Onsager's bound for 27 ions in an anisotropic harmonic trap

27 classical point ions move in three dimensions: 15 of kind A (charge q = 1) and 12 of kind B (charge q = 3). A pair at distance r has the energy qq′/r, and the trap gives each particle q(2x² + 2y² + 3z²)/2. Enclose the lowest energy E₀.

Bounds are rounded outwards (lower ones down, upper ones up), and the balanced spring constants down. Gaps come from the printed bounds, and shares of the gap are rounded so that they add up.

Onsager's idea is to smear each charge over a ball of radius a. By Newton's theorem that can only lower the repulsions, and it adds the self-energy 3q²/(5a). The result is a charged fluid, whose energy is convex in its density, so it can't lie below the fluid's equilibrium.

The fluid. A uniform ellipsoid with charge Q = 51 cancels the trap if its semi-axes have the product 3Q/7 = 153/7 and its depolarizing factors are 2/7, 2/7 and 3/7. The semi-axes X, Y, Z = 3.13603, 3.13603, 2.22246 balance spring constants of 1.99999, 1.99999, 2.99999, just below the true ones, which keeps the bound valid. Its energy is 0.9Q² R_F(X², Y², Z²) = 2340.9 × 0.353965 ≈ 828.60, with Carlson's elliptic integral.

Smearing also raises a particle's trap energy by (7/10)qa². The two costs are least at a³ = (3/7)q, when the ball has the fluid's density, and then total 0.9q²/a. The table uses the unrounded a.
kind | a | cost each | cost in all
A | 0.7539 | 1.19372 | 17.91
B | 1.0874 | 7.4491 | 89.39
Subtracting 107.30 gives E₀ ≥ 721.30.

The best of 300 numerical descents gives 721.30 ≤ E₀ ≤ 723.04. Smearing adds 10.22 to each of its second moments Σqx², which the table compares with the fluid's.
axis | fluid's edge | farthest particle | fluid's moment | crystal's | smeared crystal's
x | 3.14 | 2.44 | 100.3 | 90.44 | 100.7
y | 3.14 | 2.50 | 100.3 | 90.27 | 100.5
z | 2.22 | 1.49 | 50.38 | 40.20 | 50.42

Overlapping balls account for 12.6% of the gap (uncertified, from unrounded values): 3 AA pairs within 1.51, the closest at 1.29 (under 0.1%); 55 AB pairs within 1.84, the closest at 1.48 (7.0%) and 20 BB pairs within 2.17, the closest at 1.81 (5.6%). The rest is the smeared crystal's energy above the fluid's. Relative to the correlation energy, 105.6, by which the crystal undercuts the 828.60 of the fluid, the gap is 1.6%. Other shapes, each at its best size, do no better:
smearing | lower bound | gap
hollow spheres | 715.94 | 6.7%
Gaussian clouds | 717.66 | 5.1%
balls of one radius, 1.011 | 719.10 | 3.7%

By the virial theorem the trap holds a third of E₀, so in any ground state its energy is between 240.43 and 241.02.